Order of two Bloch levels at X in a tetragonal lattice with space group P4/m

A particle in the infinite continuum has H = −∇² + V, with

V = 3 C₁ − 0.6 C₂
C₁ = cos x cos y cos z
C₂ = cos(2x + y) + cos(x − 2y)

The coordinates are the phases bᵢ·r of the cell's reciprocal basis, so ∇² = ∂x² + ∂y² + 0.75∂z², with energies in units of ħ²b₁²/2m. Reciprocal vectors G = (h, j, l) have integer entries, and |G|² = h² + j² + 0.75l².

At Bloch vector k = (1/2, 0, 0), sector A is even under (x, y, z) → (x, y, −z), and odd under (−x, −y, −z). Sector B is even under (x, y, −z) and (−x, −y, −z). Bound their lowest levels, E_A and E_B, and Δ = E_B − E_A.

Bounds are rounded outwards (lower ones down, upper ones up), and each term in a sum's upper bound is rounded up. Percentages, and bounds on Δ for this V, come from the printed numbers.

Term by term, V ≥ v = −(3×1 + 0.6×2) = −4.2.

Sector A has symmetrized waves of kinetic energy 0.25, 1, 1.25, …, of which nine are needed.

function | kinetic energy t | mean square
f₁ = sin(x/2) | 0.25 | 1/2
f₂ = sin(x/2 + y) cos z | 2 | 1/4
f₃ = sin(x/2 − y) cos z | 2 | 1/4
f₄ = sin(3x/2 + y) | 3.25 | 1/2
f₅ = sin(3x/2 + y) cos z | 4 | 1/4
f₆ = sin(3x/2 − y) cos z | 4 | 1/4
f₇ = sin(x/2 − 2y) | 4.25 | 1/2
f₈ = sin(3x/2 − 2y) | 6.25 | 1/2
f₉ = sin(5x/2 + y) | 7.25 | 1/2

C₁f₁ = −(1/4) f₂ − (1/4) f₃ + (1/4) f₅ + (1/4) f₆
C₂f₁ = −(1/2) f₄ − (1/2) f₇ + (1/2) f₈ + (1/2) f₉
Vf₁ = −0.75 f₂ − 0.75 f₃ + 0.3 f₄ + 0.75 f₅ + 0.75 f₆ + 0.3 f₇ − 0.3 f₈ − 0.3 f₉

So f₁ has energy θ = 0.25, and squared couplings (after normalization) w₂ = 0.75²/2 = 0.28125, w₃ = 0.75²/2 = 0.28125, w₄ = 0.3² = 0.09, w₅ = 0.75²/2 = 0.28125, w₆ = 0.75²/2 = 0.28125, w₇ = 0.3² = 0.09, w₈ = 0.3² = 0.09 and w₉ = 0.3² = 0.09. W = V − v is nonnegative with mean 4.2 in f₁, so Cauchy–Schwarz gives W ≥ |Wf₁⟩⟨Wf₁|/⟨f₁, Wf₁⟩ (Aronszajn). This rank-one term lifts the lowest level of −∇² + v from −3.95 to at least E, for any E between that and the next level, −3.2, at which Σ w/(t + v − E) ≤ 4.2²/(E + 3.95) − 4.2. At E = −3.21 the left side is 0.5625/1.01 + 0.09/2.26 + 0.5625/3.01 + 0.09/3.26 + 0.09/5.26 + 0.09/6.26 ≤ 0.557 + 0.040 + 0.187 + 0.028 + 0.018 + 0.015 = 0.845 and the right is at least 19.637, so E_A ≥ −3.21. V averages 0 in f₂, so f₁ + u f₂ has energy (0.25 − 0.75 u + u²)/(1 + 0.5 u²), and u = 0.4 gives E_A ≤ 0.11.

Sector B starts at t = 0.25, 1, 1.25, …, of which nine are needed.

function | t | mean square
g₁ = cos(x/2) | 0.25 | 1/2
g₂ = cos(x/2 + y) cos z | 2 | 1/4
g₃ = cos(x/2 − y) cos z | 2 | 1/4
g₄ = cos(3x/2 + y) | 3.25 | 1/2
g₅ = cos(3x/2 + y) cos z | 4 | 1/4
g₆ = cos(3x/2 − y) cos z | 4 | 1/4
g₇ = cos(x/2 − 2y) | 4.25 | 1/2
g₈ = cos(3x/2 − 2y) | 6.25 | 1/2
g₉ = cos(5x/2 + y) | 7.25 | 1/2

C₁g₁ = (1/4) g₂ + (1/4) g₃ + (1/4) g₅ + (1/4) g₆
C₂g₁ = (1/2) g₄ + (1/2) g₇ + (1/2) g₈ + (1/2) g₉
Vg₁ = 0.75 g₂ + 0.75 g₃ − 0.3 g₄ + 0.75 g₅ + 0.75 g₆ − 0.3 g₇ − 0.3 g₈ − 0.3 g₉

Here θ = 0.25, and w₂ = 0.75²/2 = 0.28125, w₃ = 0.75²/2 = 0.28125, w₄ = 0.3² = 0.09, w₅ = 0.75²/2 = 0.28125, w₆ = 0.75²/2 = 0.28125, w₇ = 0.3² = 0.09, w₈ = 0.3² = 0.09 and w₉ = 0.3² = 0.09. Now W has mean 4.2, and E = −3.21 lies between −3.95 and −3.2. The sum is 0.5625/1.01 + 0.09/2.26 + 0.5625/3.01 + 0.09/3.26 + 0.09/5.26 + 0.09/6.26 ≤ 0.557 + 0.040 + 0.187 + 0.028 + 0.018 + 0.015 = 0.845, against 4.2²/0.74 − 4.2 ≥ 19.637, so E_B ≥ −3.21. V averages 0 in g₂, so g₁ + u g₂ has energy (0.25 + 0.75 u + u²)/(1 + 0.5 u²), and u = −0.4 gives E_B ≤ 0.11.

So far −3.32 ≤ Δ ≤ 3.32, which leaves the order open. Now let P project on a sector's n functions of least kinetic energy, listed above or not. Ritz's upper bound ignores the rest. Schur's lower bound keeps the couplings to them, but lowers V to −4.2 among them. Aronszajn's lowers W = V + 4.2 ≥ 0 to WP(PWP)⁻¹PW, and also bounds the second level, which Temple's inequality needs.

sector | n | Ritz (upper) | Schur | Aronszajn | Temple | (upper − best lower)/splitting | time
A | 1 | 0.25 | −3.21 | −3.21 | no bound | 1633% | 4 ms
A | 4 | 0.25 | −2.45 | −2.30 | no bound | 1204% | 5 ms
A | 11 | −0.08 | −0.97 | −0.83 | no bound | 354% | 5 ms
A | 25 | −0.234 | −0.307 | −0.301 | −1.035 | 32% | 8 ms
A | 57 | −0.2664 | −0.2698 | −0.2697 | −0.3484 | 1.6% | 14 ms
A | 126 | −0.268723 | −0.268793 | −0.268792 | −0.272025 | 0.033% | 40 ms
A | 283 | −0.26878046 | −0.26878069 | −0.26878069 | −0.26880028 | 0.00011% | 0.2 s
B | 1 | 0.25 | −3.21 | −3.21 | no bound | 1633% | 4 ms
B | 4 | 0.25 | −2.45 | −2.30 | no bound | 1204% | 5 ms
B | 11 | −0.14 | −1.18 | −0.99 | no bound | 401% | 5 ms
B | 25 | −0.40 | −0.55 | −0.53 | −2.99 | 61% | 7 ms
B | 57 | −0.4733 | −0.4834 | −0.4826 | −0.7814 | 4.4% | 13 ms
B | 126 | −0.48044 | −0.48069 | −0.48068 | −0.49480 | 0.11% | 40 ms
B | 283 | −0.48065011 | −0.48065088 | −0.48065086 | −0.48073249 | 0.00035% | 0.2 s

Hence −0.21187040 ≤ Δ ≤ −0.21186942, and B is lower. Among all the levels at this k (uncertified), E_A is band 2 and E_B is band 1.

First-order perturbation theory gives Δ = 0, missing the splitting. Second order gives 0.25 − 0.5625/1.75 − 0.09/3 − 0.5625/3.75 − 0.09/4 − 0.09/6 − 0.09/7 ≈ −0.302 for A, which is provably too low, by about 16% of |Δ|. For B it gives 0.25 − 0.5625/1.75 − 0.09/3 − 0.5625/3.75 − 0.09/4 − 0.09/6 − 0.09/7 ≈ −0.302, which is provably too high, by about 84% of |Δ|.

With λV in place of V, second order predicts Δ ≈ 0 at every λ.

λ | certified Δ
−1 | [0.211, 0.212]
0.25 | [−0.00328, −0.00327]
0.5 | [−0.0264, −0.0263]
1 | [−0.212, −0.211]
2 | [−0.915, −0.914]
4 | [−2.55, −2.54]